Quantum energy of a crystal with the Lieb structure at T = 1/8

An infinite planar crystal has lattice vectors (2, 0) and (0, 2), with A of mass 1 at (0, 0) and B of mass 4 at (1, 0), (0, 1). Each pair along a unit vector n has energy ½κ(n·(u − u′))² in its in-plane displacements, with κ = 4 at distance 1 and κ = 1 at distance √2. With ħ and Boltzmann's constant 1, bound W, the excess of the quantum over the classical mean energy per mode.

Bounds are rounded outwards (lower ones down, upper ones up), and the gaps between them come from the printed numbers.

W is the mean of g = T(y coth y − 1), y = 4√x, over the eigenvalues x = ω² of D, the matrix of force constants with each row divided by the mass of its site. As a sum of 2Tx/(x + ν²) over Matsubara frequencies ν, g(x) has derivatives of alternating sign. Since (a − b)² ≤ 2a² + 2b² for each spring, x is at most twice the highest ω² of one atom with the rest clamped, so x ≤ 16.

Site A has four springs of 4 to mass 4, so its own block of D has eigenvalues 8, 8 and it adds to tr D² 2×8² + 4×4 = 144.
Each of the two sites B has two springs of 4 to mass 1 and four springs of 1 to mass 4, so its own block of D has eigenvalues 1/2, 5/2 and it adds to tr D² (1/2)² + (5/2)² + 2×4 + 4×1/16 = 59/4.

For k = 0, 1, …, the moments mₖ = ⟨xᵏ⟩ begin 1, 11/3, 347/12, 6247/24, 462307/192, 2879871/128, 324999799/1536. The means of (16 − x)xᵏ begin 37/3, 119/4, 1619/8, 337309/192, 6154211/384, 227935433/1536.

A Gauss, Radau or Lobatto rule replaces the spectrum by a few weighted nodes with the same moments up to order K, fixing none, one or both ends of x's range as nodes. The others are the roots of a polynomial that is orthogonal under the weight which vanishes at those ends. The rule integrates a Hermite interpolant of g, whose remainder has one sign, so rules with a node at 0 give lower bounds and the others upper bounds.
K = 1: Lobatto gives (37/48) g(0) + (11/48) g(16), so W ≥ 0.429.
   Gauss gives g(11/3), so W ≤ 0.833.
K = 2: Radau gives (557/1041) g(0) + (484/1041) g(347/44), so W ≥ 0.594.
   Radau gives 0.9077 g(357/148) + (557/6033) g(16) ≈ 0.5914 + 0.1731, so W ≤ 0.765.
K = 3: Lobatto gives 0.4975 g(0) + 0.4755 g(1619/238) + 0.02701 g(16) ≈ 0 + 0.5607 + 0.0506, so W ≥ 0.611.
   Gauss, from the roots of 2228x² − 22214x + 17025, gives 0.6589 g(0.8366) + 0.3411 g(9.134) ≈ 0.2194 + 0.4728, so W ≤ 0.693.
K = 4: Radau, from the roots of 272400x² − 2999836x + 4320493, gives 0.2773 g(0) + 0.4025 g(1.704) + 0.3202 g(9.309) ≈ 0 + 0.212 + 0.448, so W ≥ 0.660.
   Radau, from the roots of 3711504x² − 36050140x + 26057517, gives 0.6488 g(0.7865) + 0.3482 g(8.927) + 0.002999 g(16) ≈ 0.207 + 0.477 + 0.006, so W ≤ 0.690.

Gaps are relative to the last row's midpoint, W ≈ 0.676, and some odd K are skipped.
K | W ≥ | W ≤ | gap/W
5 | 0.665 | 0.684 | 2.8%
6 | 0.670 | 0.682 | 1.8%
7 | 0.6713 | 0.6779 | 0.98%
8 | 0.6750 | 0.6777 | 0.40%
10 | 0.6755 | 0.6768 | 0.19%
12 | 0.67605 | 0.67632 | 0.040%
14 | 0.67611 | 0.67623 | 0.018%
16 | 0.676165 | 0.676196 | 0.0046%
18 | 0.676171 | 0.676183 | 0.0018%
These rules and 18 exact moments took 0.3 s. The Wigner–Kirkwood series begins 22/9 − 2776/135 + 799616/2835 − 59175296/14175 ≈ −3911, with growing terms. At K = 8, knowing only x ≤ 32 gives W ≤ 0.6778, and having no ceiling W ≤ 0.6779, which multiply the gap by 1.0 and 1.1.

Taking diagonal elements on B alone, with moments 1, 3/2, 59/8, 967/16, 71971/128, 1379069/256, …, bounds its kinetic energy per coordinate: 0.2589328 ≤ ⟨p²/2m⟩ ≤ 0.2589376, where classically it is 1/16.